Weighted clusters for the spin-1/2 ring-exchange model on the J₁–J₂–J₃ square lattice, J = (1, 0.5, 0.5), K = 0.2

Spins 1/2 sit on the infinite J₁–J₂–J₃ square lattice. Its 2D cell has one site (A), and A(1,0) is A shifted by (1,0) cells. Each cell's six bonds form three symmetry classes:
class 1, J₁ = 1: A–A(1,0), A–A(0,1) (first neighbours, making a connected net)
class 2, J₂ = 0.5: A–A(1,1), A–A(1,−1) (second neighbours, making separate nets)
class 3, J₃ = 0.5: A–A(2,0), A–A(0,2) (third neighbours, making separate nets)
H = Σ J Sᵢ·Sⱼ + K Σ R counts each bond once, with K = 0.2 and ħ = 1. Each cell has a term R on the ring A–A(0,1)–A(1,1)–A(1,0). It is the cyclic permutation of the four spins plus its inverse. Bound the ground-state energy per site, e.

Bounds are rounded outwards (lower ones down, upper ones up). Gaps and percentages come from the printed numbers.

Let c₁, c₂, c₃ be the means of ⟨S·S⟩ over each class and r that of ⟨R⟩ over the rings. Then e = 2c₁ + c₂ + c₃ + 0.2 r. One bond has S·S = −3/4, 1/4 at total spin 0, 1, with levels −0.75, 0.25 in class 1; −0.375, 0.125 in classes 2 and 3. R lies between −2 and 2. Term by term, e ≥ −2 × 0.75 − 4 × 0.375 − 0.4 = −3.4000.

Any state bounds e from above. These repeat a unit along the given cell vectors, perhaps with commuting or disjoint gates on top, so that interval arithmetic can evaluate them on the infinite lattice.
optimized unit | repeated by | e ≤
twelve unentangled spins | (3,0) (0,4) | −0.3375 + 10⁻⁶
one 16-site cluster | (4,0) (1,4) | −0.5333
one 16-site cluster joined by three 4-site gates | (4,0) (0,4) | −0.5694

For Anderson's cluster bound, spread one cell's total couplings, 2 for c₁, 1 for c₂, 1 for c₃ and 0.2 for r, over the matching terms in a cluster, to make an operator W. Averaged over its symmetry copies, ⟨W⟩ = e in the ground state, so e ≥ λ for its lowest eigenvalue λ. The weights can be tuned, and other terms added with weights that cancel over equivalent places, since neither changes that average. These are five of 38 clusters tried with tuned weights, each the best trade-off of bound and simplicity in its size range, except IV, picked as a weaker contrast:
I, a square with four of its 24 neighbours: A, A(1,0), A(1,2), A(0,2), A(0,1), A(1,1), A(−1,1), A(2,1)
II, a tetrahedron with six of its 20 neighbours: A, A(1,0), A(0,−1), A(1,−1), A(−1,−1), A(0,−2), A(−1,0), A(1,−2), A(0,1), A(2,−1)
III, A with its twelve neighbours: A, A(1,0), A(−1,0), A(0,1), A(0,−1), A(1,1), A(1,−1), A(−1,1), A(−1,−1), A(2,0), A(−2,0), A(0,2), A(0,−2)
IV, a triangle with ten of its 20 neighbours: A, A(1,0), A(−1,0), A(0,1), A(0,−1), A(1,1), A(1,−1), A(−1,1), A(−1,−1), A(1,2), A(1,−2), A(−1,2), A(−1,−2)
V, a square with twelve of its 24 neighbours: A, A(1,0), A(1,2), A(0,2), A(0,1), A(1,1), A(−1,1), A(2,1), A(−1,0), A(2,0), A(−1,2), A(2,2), A(0,−1), A(1,−1), A(0,3), A(1,3)

The table has certified lower bounds on e, with the number of free weights in brackets. The gap is from a row's best bound to the best trial state's energy, relative to 0.6194, that state's depth below the infinite-temperature energy 0.05.
cluster | sites | bonds by class | equal weights | tuned weights | added pair terms | added four-site terms | gap | seconds
I | 8 | 9+8+4 | −1.0900 | −0.9057 (5) | −0.9044 (6) | −0.8342 (25) | 43% | 0.3
II | 10 | 12+11+6 | −0.9897 | −0.8078 (14) | −0.8055 (19) | −0.7461 (198) | 29% | 7
III | 13 | 16+16+10 | −0.8470 | −0.7234 (6) | −0.7218 (8) | −0.6948 (85) | 20% | 14
IV | 13 | 16+12+12 | −0.8784 | −0.7973 (11) | −0.7895 (15) | not run | 36% | 1
V | 16 | 23+20+14 | −0.8249 | −0.7135 (17) | −0.7099 (29) | not run | 23% | 28
On III, tuned weights close 45% of the gap from −0.8470, added pair terms 0.58% and added four-site terms 9.7%.

Number the sites of III from 1 to 13. Each row's terms share its weight evenly.
for | terms | equal weight | mean in a ground state of that W | tuned weight
c₁ | 1–2, 1–3, 1–4, 1–5 | 0.5 | −0.132 | 1.222
c₁ | 2–6, 2–7, 3–8, 3–9, 4–6, 4–8, 5–7, 5–9 | 1 | −0.170 | 0.465
c₁ | 2–10, 3–11, 4–12, 5–13 | 0.5 | −0.341 | 0.313
c₂ | 1–6, 1–7, 1–8, 1–9 | 0.25 | 0.053 | 0.57
c₂ | 2–4, 2–5, 3–4, 3–5 | 0.25 | 0.018 | 0.206
c₂ | 6–10, 6–12, 7–10, 7–13, 8–11, 8–12, 9–11, 9–13 | 0.5 | −0.093 | 0.224
c₃ | 1–10, 1–11, 1–12, 1–13 | 0.4 | −0.122 | 0.809
c₃ | 2–3, 4–5 | 0.2 | −0.185 | 0.156
c₃ | 6–7, 6–8, 7–9, 8–9 | 0.4 | −0.230 | 0.035
r | 1–4–6–2, 3–8–4–1, 5–1–2–7, 9–3–1–5 | 0.2 | −1.169 | 0.2
Equal weights let c₁ be −0.341 on 2–10 but −0.132 on the equivalent 1–2. Tuning gives these two terms the weights 0.078 and 0.31, and both means become −0.154 in a mixture of the tuned W's lowest states. For total Sᶻ = 1/2, 3/2, 5/2, 7/2, 9/2, W's lowest levels are −0.7235, −0.7234, −0.7232, −0.6935, −0.6342, and no other sector goes below the least of them. With these rounded weights, interval Cholesky factorization proves W ≥ −0.7235, so e ≥ −0.7235. The table's −0.7234 comes from a separate certificate, with the weights tuned to seven decimals.

That optimum still tells apart operators that the lattice makes equivalent. Added terms equalize the set below, the best of up to four tried, using one of the two further free weights.
added terms | mean beforehand | weight
S·S on 6–9, 7–8 | 0.112 | −0.068
S·S on 10–12, 10–13, 11–12, 11–13 | 0.159 | 0.068
The ten earlier weights are now 1.207, 0.504, 0.289, 0.567, 0.215, 0.218, 0.827, 0.143, 0.03, 0.2. With this rounding, W ≥ −0.7220, so e ≥ −0.7220, a gain of 0.0015. The table's −0.7218 comes from a separate certificate, with all eight free weights tuned to seven decimals.

The best lower bound is the table's entry for III with added four-site terms, whose certificate isn't printed. So −0.6948 ≤ e ≤ −0.5694, which is 0.2319 to 0.3573 below the unentangled state's −0.3375. Diagonalizing 18 sites with periods (3,3) (3,−3) gives an uncertified −0.6020.
uncertified mean | optimum of cluster III | best trial state | difference × coefficient in e
c₁ | −0.1531 | −0.1476 | 0.0110
c₂ | −0.0039 | 0.0217 | 0.0256
c₃ | −0.1801 | −0.1338 | 0.0463
r | −1.0223 | −0.8107 | 0.0423
The last column adds up to 0.1252, which differs from cluster III's gap of 0.1254 owing to rounding.

Retuning cluster III, without added terms, at other values of K gives these bounds, beside its uncertified means:
K | e ≥ | c₁ | c₂ | c₃ | r
−0.4 | −0.8859 | −0.22 | 0.06 | −0.12 | 0.98
−0.2 | −0.6974 | −0.22 | 0.05 | −0.13 | 0.89
0 | −0.5577 | −0.17 | 0.01 | −0.23 | 0.05
0.4 | −0.9665 | −0.15 | −0.01 | −0.14 | −1.27
0.6 | −1.2266 | −0.15 | −0.02 | −0.11 | −1.32
1 | −1.7637 | −0.15 | −0.04 | −0.07 | −1.36
Used as a trial state at another K, the original ground state has energy e + (r)(K − 0.2), which can't be below that row's bound. Since e ≤ −0.5694, K = 1 gives r ≥ (−1.7637 + 0.5694)/0.8 ≥ −1.493 and K = 0 gives r ≤ (−0.5577 + 0.5694)/(−0.2) ≤ −0.058.